Anticommuting sets for the Ising model in a tilted field on a square

Each site has a spin ½ with Pauli matrices X, Y, Z, and a string is a product of these. Enclose the lowest eigenvalue E₀ of
  (a) H = Z₁Z₂ + 3Z₁Z₄ + Z₂Z₃ + Z₃Z₄ − X₁ − 5X₂ − 5X₃ − X₄ − Z₁ − Z₂ − Z₃ − Z₄
  (b) H = Z₁Z₂ + Z₁Z₄ + Z₂Z₃ + Z₃Z₄ − 4X₁ − 4X₂ − 4X₃ − 4X₄ − Z₁ − Z₂ − Z₃ − Z₄

Bounds are rounded outwards (lower ones down, upper ones up). Percentages come from the rounded numbers as printed.

(a) Giving each term its own lowest eigenvalue, E₀ ≥ −22. These terms anticommute:
  Z₁Z₂ with X₁, X₂
  Z₁Z₄ with X₁, X₄
  Z₂Z₃ with X₂, X₃
  Z₃Z₄ with X₃, X₄
  X₁ with Z₁
  X₂ with Z₂
  X₃ with Z₃
  X₄ with Z₄
A sum Σ aP of mutually anticommuting strings squares to Σ a², so it is at least −√(Σ a²). Splitting the terms into such groups,
  −X₁ − Z₁ ≥ −√(1 + 1) = −√2
  −5X₂ − Z₂ ≥ −√(25 + 1) = −√26
  −5X₃ + Z₂Z₃ ≥ −√(25 + 1) = −√26
  −X₄ + 3Z₁Z₄ ≥ −√(1 + 9) = −√10
  Z₁Z₂ − Z₃ − Z₄ + Z₃Z₄ ≥ −4 (term by term)
and E₀ ≥ −4 − √2 − √10 − 2√26 ≥ −18.7746.

Putting a = ⟨P⟩ gives Σ⟨P⟩² ≤ 1 on any such set. These inequalities can be added with weights, even where the sets overlap. The weighted sets
  2 × {X₁, Z₁}
  4 × {X₂, Z₂}
  4 × {Z₁Z₂, X₂}
  4 × {X₃, Z₃}
  2 × {Z₂Z₃, X₂}
  2 × {Z₂Z₃, X₃}
  2 × {X₄, Z₄}
  3 × {Z₁Z₄, X₁}
  3 × {Z₁Z₄, X₄}
  4 × {Z₃Z₄, X₃}
add up to 4⟨Z₁Z₂⟩² + 6⟨Z₁Z₄⟩² + 4⟨Z₂Z₃⟩² + 4⟨Z₃Z₄⟩² + 5⟨X₁⟩² + 10⟨X₂⟩² + 10⟨X₃⟩² + 5⟨X₄⟩² + 2⟨Z₁⟩² + 4⟨Z₂⟩² + 4⟨Z₃⟩² + 2⟨Z₄⟩² ≤ 30. By Cauchy–Schwarz, with each squared coupling divided by its coefficient in that sum,
  ⟨H⟩² ≤ 30·(1/4 + 9/6 + 1/4 + 1/4 + 1/5 + 25/10 + 25/10 + 1/5 + 1/2 + 1/4 + 1/4 + 1/2) = 549/2,
so E₀ ≥ −3√122/2 ≥ −16.5681.

For an upper bound, take these blocks side by side (unnormalized, with Z = 1 on ↑):
  2|↑↑⟩ + 6|↑↓⟩ + 3|↓↑⟩ + |↓↓⟩ on sites 1 and 4, with ⟨X₁⟩ = 12/25, ⟨Z₁⟩ = ⟨X₄⟩ = 3/5, ⟨Z₄⟩ = −12/25, ⟨Z₁Z₄⟩ = −4/5
  6|↑↑⟩ + 5|↑↓⟩ + 6|↓↑⟩ + 4|↓↓⟩ on sites 2 and 3, with ⟨X₂⟩ = 112/113, ⟨Z₂⟩ = 9/113, ⟨X₃⟩ = 108/113, ⟨Z₃⟩ = 31/113, ⟨Z₂Z₃⟩ = −9/113
A term's mean is the product of its parts' means in the blocks. This gives ⟨H⟩ = (3/5)·(9/113) + 3·(−4/5) − 9/113 + (31/113)·(−12/25) − 12/25 − 5·(112/113) − 5·(108/113) − 3/5 − 3/5 − 9/113 − 31/113 + 12/25 ≤ −13.8520.

Hence −16.5681 ≤ E₀ ≤ −13.8520, a gap of 20% of the trial energy's depth below the spectrum's mean (at 0). Numerically (uncertified) E₀ ≈ −14.0587, so the lower bound has 92% of the slack. In the numerical ground state the sets have Σ⟨P⟩² ≈ 0.32, 0.95, 0.97, 0.95, 0.94, 0.94, 0.32, 0.97, 0.97, 0.97. Equality in the bound would need, among other things, ⟨Z₁⟩ ≈ 0.91, ⟨Z₄⟩ ≈ 0.91 and ⟨Z₂Z₃⟩ ≈ −0.45, where that state has 0.04, 0.04 and −0.10.

(b) Term by term, E₀ ≥ −24. Grouping the terms,
  −4X₁ − Z₁ ≥ −√(16 + 1) = −√17
  −4X₂ − Z₂ ≥ −√(16 + 1) = −√17
  −4X₃ − Z₃ ≥ −√(16 + 1) = −√17
  −4X₄ − Z₄ ≥ −√(16 + 1) = −√17
  Z₁Z₂ + Z₂Z₃ + Z₁Z₄ + Z₃Z₄ ≥ −4 (term by term)
and E₀ ≥ −4 − 4√17 ≥ −20.4925.

The weighted sets
  1 × {X₁, Z₁}
  1 × {X₂, Z₂}
  1 × {Z₁Z₂, X₁}
  1 × {X₃, Z₃}
  1 × {Z₂Z₃, X₂}
  1 × {X₄, Z₄}
  1 × {Z₁Z₄, X₄}
  1 × {Z₃Z₄, X₃}
add up to ⟨Z₁Z₂⟩² + ⟨Z₁Z₄⟩² + ⟨Z₂Z₃⟩² + ⟨Z₃Z₄⟩² + 2⟨X₁⟩² + 2⟨X₂⟩² + 2⟨X₃⟩² + 2⟨X₄⟩² + ⟨Z₁⟩² + ⟨Z₂⟩² + ⟨Z₃⟩² + ⟨Z₄⟩² ≤ 8. By Cauchy–Schwarz,
  ⟨H⟩² ≤ 8·(1 + 1 + 1 + 1 + 16/2 + 16/2 + 16/2 + 16/2 + 1 + 1 + 1 + 1) = 320,
so E₀ ≥ −8√5 ≥ −17.8886.

For an upper bound, take these blocks side by side:
  4|↑↑⟩ + 4|↑↓⟩ + 4|↓↑⟩ + 3|↓↓⟩ on sites 1 and 2, with ⟨X₁⟩ = ⟨X₂⟩ = 56/57, ⟨Z₁⟩ = ⟨Z₂⟩ = 7/57, ⟨Z₁Z₂⟩ = −7/57
  4|↑↑⟩ + 4|↑↓⟩ + 4|↓↑⟩ + 3|↓↓⟩ on sites 3 and 4, with ⟨X₃⟩ = ⟨X₄⟩ = 56/57, ⟨Z₃⟩ = ⟨Z₄⟩ = 7/57, ⟨Z₃Z₄⟩ = −7/57
This gives ⟨H⟩ = −7/57 + (7/57)·(7/57) + (7/57)·(7/57) − 7/57 − 4·(56/57) − 4·(56/57) − 4·(56/57) − 4·(56/57) − 7/57 − 7/57 − 7/57 − 7/57 ≤ −16.4259.

Hence −17.8886 ≤ E₀ ≤ −16.4259, a gap of 8.9% of the trial energy's depth below the spectrum's mean (at 0). Numerically E₀ ≈ −16.5691, so the lower bound has 90% of the slack. In the ground state the sets have Σ⟨P⟩² ≈ 0.97, 0.97, 0.95, 0.97, 0.95, 0.97, 0.95, 0.95. Equality in the bound would need, among other things, ⟨Z₁Z₂⟩ ≈ −0.45, ⟨Z₁Z₄⟩ ≈ −0.45 and ⟨Z₂Z₃⟩ ≈ −0.45, where that state has −0.10, −0.10 and −0.10.